Counting the bound states of the well (1 + 2r)e^(−r)

In the continuum in three dimensions, H = −∇² + V(r) (ħ = 1, mass ½), with V(r) = −15(1 + 2r)e^(−r). For E = 0, −4 and −8, limit the number N(ℓ) of levels below E with angular momentum ℓ, and the total Σ(2ℓ + 1)N(ℓ).

Limits and their constants are rounded outwards to the digits shown (lower ones down, upper ones up), before being turned into whole counts. The tables' limits and the percentages come from the printed numbers.

In t = ln r, N(ℓ) counts the levels of −d²/dt² − q below −λ², where λ = ℓ + ½ and q = r²(E − V). At E = 0, q = 15r²(1 + 2r)e^(−r), which peaks at r ≈ 2.9. As q ≤ 47.22 ≤ 7.5², only ℓ ≤ 6 can count (Hardy). Each nodal interval needs its own share of ∫q₊^p dt, where q₊ = max(q, 0) (Bargmann for p = 1, otherwise Glaser–Martin–Grosse–Thirring):
∫q₊ dt = 75, times 1/2, gives N ≤ 37.50/λ
∫q₊² dt = 19575/8 ≈ 2446.9, times 3/16, gives N ≤ 458.8/λ³
∫q₊⁴ dt = 3906984375/1024 ≈ 3815400, times 945/8192, gives N ≤ 440200/λ⁷
Solvable wells in t, with y ∝ r^b, give both limits. Morse's c + A(2y − y²) has ⌈(√A − √(λ² − c))/|b| − ½⌉ levels. Pöschl and Teller's c + Ay/(1 + y)² has ⌈(√(A + b²/4) − 2√(λ² − c))/b − ½⌉ levels. A negative count means none. Interval arithmetic proves:
(a) Aimed at ℓ = 4, y = √(r/2.9) allows q ≥ −144.91 + 190(2y − y²), so N ≥ ⌈27.068 − 2√(λ² + 144.91)⌉.
(b) Aimed at ℓ = 0, y = (r/2.3)^(5/2) allows q ≥ −2.73 + 172y/(1 + y)², so N ≥ ⌈4.769 − 4√(λ² + 2.73)/5⌉.
(c) Aimed at ℓ = 4, y = (r/2.7)^(5/2) allows q ≤ 3.98 + 180y/(1 + y)², so N ≤ ⌈4.890 − 4√(λ² − 3.98)/5⌉ for λ² > 3.98.
(d) Aimed at ℓ = 0, y = (r/2.3)^(5/2) allows q ≤ 0.12 + 260y/(1 + y)², so N ≤ ⌈5.970 − 4√(λ² − 0.12)/5⌉.
The table has the three integral limits that depend on λ, which are to be rounded down, and the lettered ones, which are to be rounded up. Then come the range that all the limits prove, and the true N from a validated node count.
ℓ | p=1 | p=2 | p=4 | (a) | (b) | (c) | (d) | proved | N
0 | 75.0 | 3680 | 56400000 | 2.97 | 3.38 | none | 5.69 | 4–6 | 5
1 | 25.0 | 136 | 25800 | 2.80 | 2.98 | none | 4.81 | 3–5 | 4
2 | 15.0 | 29.4 | 722 | 2.47 | 2.37 | 3.69 | 3.99 | 3–4 | 4
3 | 10.8 | 10.8 | 68.5 | 1.99 | 1.67 | 2.59 | 3.19 | 2–3 | 3
4 | 8.34 | 5.04 | 11.8 | 1.36 | 0.93 | 1.67 | 2.39 | 2 | 2
5 | 6.82 | 2.76 | 2.90 | 0.59 | 0.17 | 0.79 | 1.58 | 1 | 1
6 | 5.77 | 1.68 | 0.90 | −0.30 | −0.60 | −0.05 | 0.78 | 0 | 0
The total, 87, is bracketed by 4 + 9 + 15 + 14 + 18 + 11 = 71 and 6 + 15 + 20 + 21 + 18 + 11 = 91. For ℓ ≤ 6, Bargmann alone allows 498, and all the integrals 362. Numerically, as λ rises from ½, N drops at λ ≈ 1.139, 2.544, 3.856, 5.103 and 6.304. These have Σλ ≈ 18.946 and Σλ³ ≈ 458.68, which are 51% and 99.97% of their Lieb–Thirring limits, 37.50 and 458.8.

At E = −4, q = 15r²(1 + 2r)e^(−r) − 4r², which peaks at r ≈ 2.0 and vanishes at 3.37. As q ≤ 24.61 ≤ 5.5², only ℓ ≤ 4 can count. The integrals are about 29.298, 500.68 and 213230, so N ≤ 14.65/λ, 93.88/λ³ and 24600/λ⁷.
(a) Aimed at ℓ = 3, y = (r/2)^(5/4) allows q ≥ −11.65 + 36(2y − y²), so N ≥ ⌈4.300 − 4√(λ² + 11.65)/5⌉.
(b) Aimed at ℓ = 0, y = (r/2.1)^(3/2) allows q ≥ −1.98 + 25(2y − y²), so N ≥ ⌈17/6 − 2√(λ² + 1.98)/3⌉.
(c) Aimed at ℓ = 3, y = (r/1.9)⁴ allows q ≤ 7.96 + 72y/(1 + y)², so N ≤ ⌈1.680 − √(λ² − 7.96)/2⌉ for λ² > 7.96.
(d) Aimed at ℓ = 0, y = (r/1.8)^(5/2) allows q ≤ 0.11 + 104y/(1 + y)², so N ≤ ⌈3.610 − 4√(λ² − 0.11)/5⌉.
ℓ | p=1 | p=2 | p=4 | (a) | (b) | (c) | (d) | proved | N
0 | 29.3 | 752 | 3150000 | 1.54 | 1.83 | none | 3.32 | 2–4 | 3
1 | 9.77 | 27.9 | 1440 | 1.31 | 1.46 | none | 2.44 | 2–3 | 2
2 | 5.86 | 6.01 | 40.4 | 0.91 | 0.92 | none | 1.63 | 1–2 | 2
3 | 4.19 | 2.19 | 3.83 | 0.38 | 0.31 | 0.65 | 0.83 | 1 | 1
4 | 3.26 | 1.04 | 0.66 | −0.22 | −0.31 | −0.07 | 0.02 | 0 | 0
The total, 26, is bracketed by 2 + 6 + 5 + 7 = 20 and 4 + 9 + 10 + 7 = 30.

At E = −8, q = 15r²(1 + 2r)e^(−r) − 8r², which peaks at r ≈ 1.5 and vanishes at 2.38. As q ≤ 12.15 ≤ 3.5², only ℓ ≤ 2 can count. The integrals are about 13.154, 109.80 and 11321, so N ≤ 6.577/λ, 20.59/λ³ and 1306/λ⁷.
(a) Aimed at ℓ = 2, y = (r/1.5)^(5/4) allows q ≥ −8.3 + 20(2y − y²), so N ≥ ⌈3.077 − 4√(λ² + 8.3)/5⌉.
(b) Aimed at ℓ = 0, y = (r/1.5)² allows q ≥ −0.07 + 12(2y − y²), so N ≥ ⌈1.232 − √(λ² + 0.07)/2⌉.
(c) Aimed at ℓ = 2, y = (r/1.4)⁴ allows q ≤ 2.41 + 44y/(1 + y)², so N ≤ ⌈1.233 − √(λ² − 2.41)/2⌉ for λ² > 2.41.
(d) Aimed at ℓ = 0, y = (r/1.3)³ allows q ≤ 0.22 + 56y/(1 + y)², so N ≤ ⌈2.045 − 2√(λ² − 0.22)/3⌉.
ℓ | p=1 | p=2 | p=4 | (a) | (b) | (c) | (d) | proved | N
0 | 13.2 | 165 | 168000 | 0.73 | 0.94 | none | 1.93 | 1–2 | 2
1 | 4.39 | 6.11 | 76.5 | 0.47 | 0.47 | none | 1.10 | 1–2 | 1
2 | 2.64 | 1.32 | 2.14 | 0.02 | −0.03 | 0.26 | 0.41 | 1 | 1
The total, 10, is bracketed by 1 + 3 + 5 = 9 and 2 + 6 + 5 = 13.